Weighted Anderson clusters for the spin-½ Heisenberg ladder with unequal legs, and with four-spin exchange

Each cell n ∈ ℤ has spins aₙ and bₙ of length ½ (ħ = 1), and

H = Σₙ [−aₙ·aₙ₊₁ + 0.5 bₙ·bₙ₊₁ + 0.25 aₙ·bₙ + (aₙ·aₙ₊₁)(bₙ·bₙ₊₁)].

Bound the ground-state energy per cell, e, by sharing each coupling among its copies in a finite cluster, equally and then optimally.

Gaps come from the printed, rounded bounds.

If the translates of K add up to H, then e is at least K's lowest level. All bounds are verified and rounded outwards. On the consecutive sites a₁, b₁, a₂, b₂ (written a₁…b₂), equal shares give

K = −a₁·a₂ + (1/2) b₁·b₂ + (1/8) (a₁·b₁ + a₂·b₂) + (a₁·a₂)(b₁·b₂).

For total spin 1, with a₁ + b₁ and a₁ + b₁ + a₂ of lengths (0, ½), (1, ½) or (1, 3/2), the matrix is [[−1/8, √3/4, √6/8], [√3/4, 11/24, −√2/12], [√6/8, −√2/12, −7/12]]. The sectors of K begin at (3 − √21)/8 ≈ −0.198 for total spin 0 (2 multiplets), −(1 + √145)/16 ≈ −0.8151 for 1 (3) and 0 for 2 (1). So e ≥ −0.816.

On b₁…b₃, equal shares give

K = −a₂·a₃ + (1/4) (b₁·b₂ + b₂·b₃) + (1/8) (a₂·b₂ + a₃·b₃) + (a₂·a₃)(b₂·b₃).

The sectors of K begin at −0.6644 for total spin ½ (5 multiplets), −0.654 for 3/2 (4) and 0 for 5/2 (1). So e ≥ −0.665.

The lowest multiplet has ⟨b₁·b₂⟩ = −0.31 and ⟨b₂·b₃⟩ = −0.65; ⟨a₂·b₂⟩ = 0.11 and ⟨a₃·b₃⟩ = −0.23. To first order, moving part of a positive coupling to a copy with a higher mean raises the level. Optimizing and rounding gives

K = −a₂·a₃ + 0.36 b₁·b₂ + 0.14 b₂·b₃ + 0.16 a₂·b₂ + 0.09 a₃·b₃ + (a₂·a₃)(b₂·b₃).

The sectors of K begin at −0.6334 for total spin ½, −0.631 for 3/2 and 0 for 5/2. So e ≥ −0.634. This cluster's −0.632 in the table below uses the shares before rounding.

Matrix-product states of bond dimension χ give e ≤ −0.575 (χ = 2), −0.586 (χ = 4) and −0.587 (χ = 8 to 48). For 13 of the 21 clusters tried, picked by their results, the table has the lower bound with equal shares, that level's total spin, and the bound with optimized shares. A gap is the distance to −0.587 as a fraction of |e| ≈ 0.587.

cluster | spins | states | equal shares | total spin | gap | optimized | gap | time
a₁…b₂ | 4 | 16 | −0.816 | 1 | 39% | −0.816 | 39% | 0.01 s
b₁…b₃ | 5 | 32 | −0.665 | ½ | 13% | −0.632 | 7.7% | 0.01 s
a₁…b₃ | 6 | 64 | −0.665 | 1 | 13% | −0.632 | 7.7% | 0.01 s
b₁…b₄ | 7 | 128 | −0.649 | 3/2 | 11% | −0.630 | 7.3% | 0.04 s
a₁…b₄ | 8 | 256 | −0.658 | 2 | 12% | −0.629 | 7.2% | 0.2 s
b₁…b₅ | 9 | 512 | −0.622 | 3/2 | 6.0% | −0.607 | 3.4% | 0.2 s
a₁…b₅ | 10 | 1024 | −0.635 | 2 | 8.2% | −0.607 | 3.4% | 0.4 s
b₁…b₆ | 11 | 2048 | −0.623 | 5/2 | 6.1% | −0.606 | 3.2% | 1 s
a₁…b₆ | 12 | 4096 | −0.628 | 3 | 7.0% | −0.605 | 3.1% | 6 s
a₁…a₇ | 13 | 8192 | −0.629 | 7/2 | 7.2% | −0.605 | 3.1% | 9 s
b₁…b₇ | 13 | 8192 | −0.612 | 5/2 | 4.3% | −0.599 | 2.0% | 4 s
a₁…b₇ | 14 | 16384 | −0.621 | 3 | 5.8% | −0.599 | 2.0% | 14 s
b₁…a₈ | 14 | 16384 | −0.612 | 3 | 4.3% | −0.599 | 2.0% | 17 s

So −0.599 ≤ e ≤ −0.587. The lower bound comes from the row a₁…b₇, whose shares are listed below. Optimized, b₁…b₅ already beats the −0.612 of 14 spins with equal shares. On b₁…b₆ optimizing gains 0.017. With the rest kept equal, reweighting aₙ·aₙ₊₁ alone recovers 1% of the unrounded gain; bₙ·bₙ₊₁ alone, 59%; aₙ·bₙ alone, 17%; (aₙ·aₙ₊₁)(bₙ·bₙ₊₁) alone, 60% (separate gains need not add up).

On a₁…b₇, the rounded shares below, listed from left to right, prove e ≥ −0.599. At the optimum, some state of the lowest level gives all copies of a term one mean. The means are uncertified.

term | copies' means at equal shares | new shares | common mean at the optimum | trial state
aₙ·aₙ₊₁ | 0.24, 0.25, 0.25, 0.25, 0.25, 0.24 | −0.03, −0.2, −0.27, −0.27, −0.2, −0.03 | 0.247 | 0.247
bₙ·bₙ₊₁ | −0.60, −0.35, −0.46, −0.46, −0.35, −0.60 | 0.04, 0.08, 0.13, 0.13, 0.08, 0.04 | −0.451 | −0.438
aₙ·bₙ | −0.21, 0.07, −0.19, 0.08, −0.19, 0.07, −0.21 | 0, 0.03, 0.06, 0.07, 0.06, 0.03, 0 | −0.048 | −0.046
(aₙ·aₙ₊₁)(bₙ·bₙ₊₁) | −0.15, −0.09, −0.12, −0.12, −0.09, −0.15 | 0.04, 0.22, 0.24, 0.24, 0.22, 0.04 | −0.113 | −0.110

Periodic rings have the uncertified energies per cell −0.6039 for 6 cells (below [−0.599, −0.587]), −0.5720 for 7 (above) and −0.5959 for 8 (inside).

With coupling J on (aₙ·aₙ₊₁)(bₙ·bₙ₊₁), the cluster b₁…b₃ has these rounded best shares. The upper bounds use χ ≤ 16.

J | equal-share bound | shares of bₙ·bₙ₊₁ | aₙ·bₙ | e ≥ | e ≤
0.25 | −0.557 | 0.26, 0.24 | 0.16, 0.09 | −0.541 | −0.505
0.5 | −0.589 | 0.3, 0.2 | 0.16, 0.09 | −0.573 | −0.532
1.5 | −0.749 | 0.44, 0.06 | 0.16, 0.09 | −0.698 | −0.642
2 | −0.837 | 0.5, 0 | 0.16, 0.09 | −0.760 | −0.697